Contact forces on a line: energy bounds for AAABBB with masses 4 : 1

Particles on a continuous line, at zero total momentum, have H = Σpᵢ²/2mᵢ − Σgᵢⱼ δ(xᵢ − xⱼ), with ħ = 1, masses m_A = 4 and m_B = 1, and couplings g_AA = 1, g_AB = 3 and g_BB = 0. Like particles are bosons. Bound the bottom E of the spectrum of AAABBB, and test its stability.

Bounds given as decimals are rounded outwards (lower ones down, upper ones up), and decimal values of ε down. Percentages come from the printed numbers.

Pairs. If the kinetic energy is shared out as Σaᵢⱼpᵢⱼ², with pᵢⱼ conjugate to xᵢ − xⱼ, each attractive pair contributes at least −g²/4a. With μ the reduced mass, the naive a = 1/(10μ) drops the pairs' overall motion, and Hall and Post's a = (mᵢ + mⱼ)/(2μΣm) does not. Their optimized version also mixes spectators' momenta into each pᵢⱼ (particles are numbered alphabetically). Percentages are gaps to the best upper bound, relative to its size.
The attractive pairs AA and AB get a = (1/20, 1/8) and E ≥ 3 × (−5) + 9 × (−18) = −177 (161%), or a = (2/15, 5/24) and E ≥ 3 × (−15/8) + 9 × (−54/5) = −4113/40 (52%). With p₁₂ = (p₁ − p₂)/2 and p₁₄ = (p₁ − p₄)/2 + (17/82)(p₂ + p₃) + (45/164)(p₅ + p₆), the shares can be a = (0.071447, 0.27788), rounded down, and E ≥ −83.38 (23%).

Orderings. Cut space into the orderings of the particles, and split each contact's g into shares y and y′ for the two orderings that meet there. In one ordering, give the particles numbers u that step up by y from left to right. Completing the squares |∂ᵢΨ + 2mᵢuᵢΨ|², with Σmu shifted to 0, absorbs those shares and leaves the energy ε = −2[Σmu² − (Σmu)²/Σm], so E ≥ min ε. One choice is y = g/2. Another is Barta's, 2mᵢuᵢ = −∂ᵢ ln ψ for ψ = exp(−Σκᵢⱼ|xᵢ − xⱼ|) with κ = μg, and then ε is ψ's local energy. Mirror images are counted together.
Here κ = 2 (AA), 12/5 (AB) and 0 (BB).
ordering | ε for y = g/2 | 2mu from ψ | its ε
AAABBB | −116/5 | −56/5, −36/5, −16/5, 36/5, 36/5, 36/5 | −506/5
AABABB | −1552/15 | −56/5, −36/5, 12/5, 8/5, 36/5, 36/5 | −386/5
AABBAB | −248/3 | −56/5, −36/5, 12/5, 12/5, 32/5, 36/5 | −1474/25
AABBBA | −892/15 | −56/5, −36/5, 12/5, 12/5, 12/5, 56/5 | −1162/25
ABAABB | −87 | −56/5, −12/5, −12/5, 8/5, 36/5, 36/5 | −1786/25
ABABAB | −954/5 | −56/5, −12/5, −12/5, 12/5, 32/5, 36/5 | −266/5
ABABBA | −786/5 | −56/5, −12/5, −12/5, 12/5, 12/5, 56/5 | −1018/25
ABBAAB | −1123/15 | −56/5, −12/5, −12/5, 12/5, 32/5, 36/5 | −266/5
BAAABB | −412/15 | −36/5, −32/5, −12/5, 8/5, 36/5, 36/5 | −2098/25
BAABAB | −1513/15 | −36/5, −32/5, −12/5, 12/5, 32/5, 36/5 | −1642/25
Halving is limited by ABABAB, where u = (0, 3/2, 3, 9/2, 6, 15/2) and E ≥ −2[1035/4 − (99/2)²/15] = −954/5 (182%). Barta's choice is limited by AAABBB, and gives E ≥ −506/5 (49%).

Best shares. Maximizing min ε, with y + y′ ≥ g at each contact, is a convex problem, whose solution is rounded here. The last column compares its multipliers with the orderings' probabilities in the best one-term trial state, each rounded so that they add up to 1.
ordering | y | ε | probability
AAABBB | 0.5, 0.5, 3.17, 0, 0 | −68.66 | 0.094 / 0.072
AABABB | 0.5, 1.73, −0.17, 2.56, 0 | −68.43 | 0.094 / 0.085
AABBAB | 0.5, 1.95, 0, 0.44, 2.04 | −68.50 | 0.069 / 0.074
AABBBA | 0.5, 2.14, 0, 0, 0.96 | −68.64 | 0.029 / 0.038
ABAABB | 0.37, 1.27, 0.5, 2.74, 0 | −68.68 | 0.112 / 0.107
ABABAB | 0.51, 1.05, 1.26, 0.26, 2.17 | −68.70 | 0.084 / 0.093
ABABBA | 0.66, 0.86, 1.5, 0, 0.83 | −68.54 | 0.037 / 0.048
ABBAAB | 0.7, 0, 1.74, 0.5, 2.34 | −68.47 | 0.081 / 0.093
BAAABB | 2.63, 0.5, 0.5, 2.92, 0 | −68.55 | 0.223 / 0.209
BAABAB | 2.49, 0.5, 1.5, 0.08, 2.3 | −68.46 | 0.177 / 0.181
So E ≥ −68.70, and with six decimals in y, E ≥ −68.55 (1.2%, 0.09 s).

Upper bounds. The state exp(−Σ c × gap between neighbours) is continuous if each rate c depends only on the two groups that the gap separates, and an ordering then has weight Π1/c, as does its mirror image.
Barta's ψ has c = 56/5 (A|AABBB), 36/5 (B|AAABB), 92/5 (AA|ABBB), 68/5 (AB|AABB), 72/5 (BB|AAAB), 108/5 (AAA|BBB) and 16 (AAB|ABB), and the weighted mean of its ε gives E ≤ −66.07. Rates (13, 6.7, 19, 15, 13, 20, 17) give −67.39, and a sum of six such terms gives −67.71 (4.5 s).

Result. The same method bounds the fragments, whose energies are the break-up thresholds. For the whole cluster, −68.55 ≤ E ≤ −67.71. The thresholds obey E(AAABB) ≥ −45.61, E(AABBB) ≥ −34.03, E(AABB) + E(AB) ≥ −26.03 and E(AAAB) + E(BB) ≥ −23.88, and the rest are no lower than the last, so AAABBB is stable by at least 22.